Width of the third band of the optical superlattice 5 cos 4x + 3 cos 6x

An atom on the infinite line has H = −d²/dx² + V with V = 5 cos 4x + 3 cos 6x, of period π, in recoil units. Bound the width of band 3, counting the lowest as 1.

Bounds are rounded outwards (lower ones down, upper ones up). Percentages, and bounds on the width for this V, come from the printed numbers.

V is even, so by Floquet theory gap n lies between the levels aₙ and bₙ that grow out of cos nx and sin nx. Band 3 runs from max(a₂, b₂) to min(a₃, b₃), and bounding all four as below shows that these are a₂ and b₃. Subdividing the period proves V ≥ v = −6.48, against −8 from the amplitudes alone.

a₂ is the second level among 1, cos 2x, cos 4x, …, where
V × 1 = 5 cos 4x + 3 cos 6x
V cos 2x = 2.5 cos 2x + 1.5 cos 4x + 2.5 cos 6x + 1.5 cos 8x
V cos 4x = 2.5 + 1.5 cos 2x + 2.5 cos 8x + 1.5 cos 10x
V cos 6x = 1.5 + 2.5 cos 2x + 2.5 cos 10x + 1.5 cos 12x
Twice the mean of f(H − E)g, for f and g up to cos 6x, is the matrix

  [−2E, 0, 5, 3]
  [0, 6.5 − E, 1.5, 2.5]
  [5, 1.5, 16 − E, 0]
  [3, 2.5, 0, 36 − E]

At E = 6.131 its pivots in Gaussian elimination (exact in sign) are −12.3, 0.369, 5.81 and −0.0882. As two are negative, min–max gives a₂ < 6.131. On the omitted waves H − E ≥ q² + v − E, where q ≥ 8 is the wave number. So the Schur complement is at least the matrix minus Σ uuᵀ/(q² + v − E), with u each wave's column of couplings. For the lower bound take E = 6.101:

omitted | u | denominator
cos 8x | (0, 1.5, 2.5, 0) | 64 − 6.48 − 6.101 = 51.419
cos 10x | (0, 0, 1.5, 2.5) | 100 − 6.48 − 6.101 = 87.419
cos 12x | (0, 0, 0, 1.5) | 144 − 6.48 − 6.101 = 131.419

The entries that change are
(2, 2): 0.399 − 2.25/51.419 ≈ 0.355242
(2, 3): 1.5 − 3.75/51.419 ≈ 1.427070
(3, 3): 9.899 − 6.25/51.419 − 2.25/87.419 ≈ 9.751711
(3, 4): 0 − 3.75/87.419 ≈ −0.042897
(4, 4): 29.899 − 6.25/87.419 − 2.25/131.419 ≈ 29.810384

The pivots become −12.2, 0.355, 6.07 and 0.0273. As only one is negative, a₂ ≥ 6.101.

b₃ is the second level among sin x, sin 3x, sin 5x, …, where
V sin x = −2.5 sin 3x + sin 5x + 1.5 sin 7x
V sin 3x = −2.5 sin x − 1.5 sin 3x + 2.5 sin 7x + 1.5 sin 9x
V sin 5x = sin x + 2.5 sin 9x + 1.5 sin 11x
V sin 7x = 1.5 sin x + 2.5 sin 3x + 2.5 sin 11x + 1.5 sin 13x
Up to sin 7x the matrix is

  [1 − E, −2.5, 1, 1.5]
  [−2.5, 7.5 − E, 0, 2.5]
  [1, 0, 25 − E, 0]
  [1.5, 2.5, 0, 49 − E]

At E = 8.258 its pivots are −7.26, 0.103, 15.7 and −0.0614. As two are negative, b₃ < 8.258. For the lower bound take E = 8.225:

omitted | u | denominator
sin 9x | (0, 1.5, 2.5, 0) | 81 − 6.48 − 8.225 = 66.295
sin 11x | (0, 0, 1.5, 2.5) | 121 − 6.48 − 8.225 = 106.295
sin 13x | (0, 0, 0, 1.5) | 169 − 6.48 − 8.225 = 154.295

The entries that change are
(2, 2): −0.725 − 2.25/66.295 ≈ −0.758939
(2, 3): 0 − 3.75/66.295 ≈ −0.056565
(3, 3): 16.775 − 6.25/66.295 − 2.25/106.295 ≈ 16.659557
(3, 4): 0 − 3.75/106.295 ≈ −0.035279
(4, 4): 40.775 − 6.25/106.295 − 2.25/154.295 ≈ 40.701619

The pivots become −7.23, 0.106, 15.3 and 0.161. As only one is negative, b₃ ≥ 8.225.

So 2.094 ≤ b₃ − a₂ ≤ 2.157. With other numbers of waves in each sector:

waves | a₂ | b₃ | uncertainty/width | time
2 | [5.87, 6.51] | [8.20, 8.36] | 38% | 3 ms
3 | [6.05, 6.31] | [8.20, 8.35] | 19% | 2 ms
4 | [6.101, 6.131] | [8.225, 8.258] | 3.0% | 2 ms
5 | [6.1041, 6.1059] | [8.22817, 8.22833] | 0.092% | 2 ms
6 | [6.10428, 6.10450] | [8.228174, 8.228271] | 0.015% | 2 ms
7 | [6.1042903, 6.1042933] | [8.2281782, 8.2281822] | 0.00033% | 2 ms

The width therefore lies in [2.1238849, 2.1238919], about 42% of the free value 9 − 4.

A band's Wannier function is centred on x = 0 if its two edges have the same parity, and on π/2 otherwise (Kohn, Zak). Certified with up to 24 waves, and rounded outwards:

band | bottom | top | centre
1 | a₀ ≥ −0.90 | a₁ ≤ −0.24 | 0
2 | b₁ ≥ 0.00 | b₂ ≤ 1.13 | 0
3 | a₂ ≥ 6.10 | b₃ ≤ 8.23 | π/2
4 | a₃ ≥ 10.83 | b₄ ≤ 16.01 | π/2
5 | a₄ ≥ 16.75 | b₅ ≤ 24.91 | π/2

Changing one amplitude:

amplitude of cos 6x | width of band 3
−3 | [2.12, 2.13]
0 | [3.25, 3.26]
1.5 | [2.64, 2.65]
3 | [2.12, 2.13]
6 | [1.32, 1.33]
9 | [0.799, 0.800]